Laser alignment of 1,1-dibromoethylene at 20 GW/cm²

Treat 1,1-dibromoethylene (SMILES C=C(Br)Br) as a rigid rotor with polarizabilities 12.34, 11.52 and 7.26 Å³ along its principal axes of inertia a, b and c (B3LYP/def2-SVPD), in a linearly polarized, nonresonant laser. With no angular momentum about the polarization, a state is a function of the polarization's direction n = (x, y, z) in that frame. In GHz, with L = −i n×∇ on the unit sphere, rounded rotational constants, a coupling of 0.3163 per Å³·GW/cm² and an isotropic shift dropped,

H = 6.01 L_x² + 1.24 L_y² + 1.03 L_z² − 32.1x² − 26.9y².

Ignoring nuclear spin, bound the ground level E, the distance δ to the lowest level that is odd under n → −n, and the alignment ⟨x²⟩. All claims are about this model, not about experiment.

Bounds, including derived ones, are rounded outwards (lower ones down, upper ones up). Percentages come from the printed numbers.

Write X = x², Y = y² and Z = z², so that X + Y + Z = 1. Since ‖(iL_x − w·yz)ψ‖² ≥ 0, L_x² ≥ w(Z − Y) − w²YZ for any real w, and cyclically for the other axes. The choices w = (−1.3, 3.9, −2.6) give

6.01 L_x² ≥ −7.813(Z − Y) − 10.1569YZ,
1.24 L_y² ≥ 4.836(X − Z) − 18.8604ZX,
1.03 L_z² ≥ −2.678(Y − X) − 6.9628XY,

so H ≥ U ≈ −24.586X − 21.765Y − 12.649Z − 10.1569YZ − 18.8604ZX − 6.9628XY. A quadratic on a triangle is lowest at a corner, or at a stationary point of an edge or of the inside. The corners give −24.5860, −21.7650 and −12.6490, and the stationary points −21.7917 at (0, 0.949, 0.051), −25.2214 at (0.816, 0, 0.184), −25.2019 at (0.703, 0.297, 0) and −25.3294 at (0.717, 0.171, 0.113). Hence E ≥ −25.330, where the potential alone gives −32.1.

The table shows what each square is worth, with the other w's optimized again. If the w's add to zero, U is the local energy of the exponential of a quadratic form, as in Barta's method. Slack is the distance to the best upper bound below, −24.48192456, relative to the zero-point energy 7.62.

choice | bound | slack
all three free | −25.330 | 11%
sum zero: (−1.3, 3.9, −2.6) | −25.330 | 11%
without 6.01 L_x² | −26.80 | 30%
without 1.24 L_y² | −28.04 | 47%
without 1.03 L_z² | −26.72 | 29%

Here the third free parameter gains almost nothing over Barta's form.

From above, |x|³ has ⟨x²⟩ = 7/9 and energy 2.27·9/5 − 32.1·7/9 − 26.9/9, so E ≤ −23.869, too high by 8.0% of the zero-point energy. To converge, keep the spherical harmonics of one parity up to degree J (Ritz's upper bound), and among the rest replace the potential by −32.1. That lowers H and leaves only degree J + 2 coupled, while higher degrees lie above 1.03(J + 4)(J + 5) − 32.1.

J (even, odd) | E | odd level | δ | time
0, 1 | [−29.3, −19.6] | [−26.1, −22.3] | [−7, 7] | 9 ms
2, 3 | [−24.76, −24.08] | [−24.31, −24.19] | [−0.23, 0.57] | 10 ms
4, 5 | [−24.485, −24.472] | [−24.2744, −24.2730] | [0.197, 0.212] | 10 ms
6, 7 | [−24.481938, −24.481847] | [−24.2741561, −24.2741496] | [0.207690, 0.207789] | 20 ms
8, 9 | [−24.48192487, −24.48192456] | [−24.274155322, −24.274155305] | [0.207769, 0.207770] | 30 ms

This passes the three squares at J = 2. Without the laser δ would be 2.27, so it is now 0.092 of that. E is concave in the coefficient 32.1 of −x², with slope −⟨x²⟩. It is at least −24.269 at 31.8 and −24.6961 at 32.4, and at most −24.4819 midway. So (−24.269 + 24.4819)/0.3 ≤ ⟨x²⟩ ≤ (−24.4819 + 24.6961)/0.3, and the a axis of 1,1-dibromoethylene has 0.7096 ≤ ⟨x²⟩ ≤ 0.7140. The last Ritz state has means (0.712, 0.169, 0.119) for (X, Y, Z), uncertified.

Gaps and ratios use the printed bounds unless stated. Intermediate decimals and uncertified values are each rounded from full precision.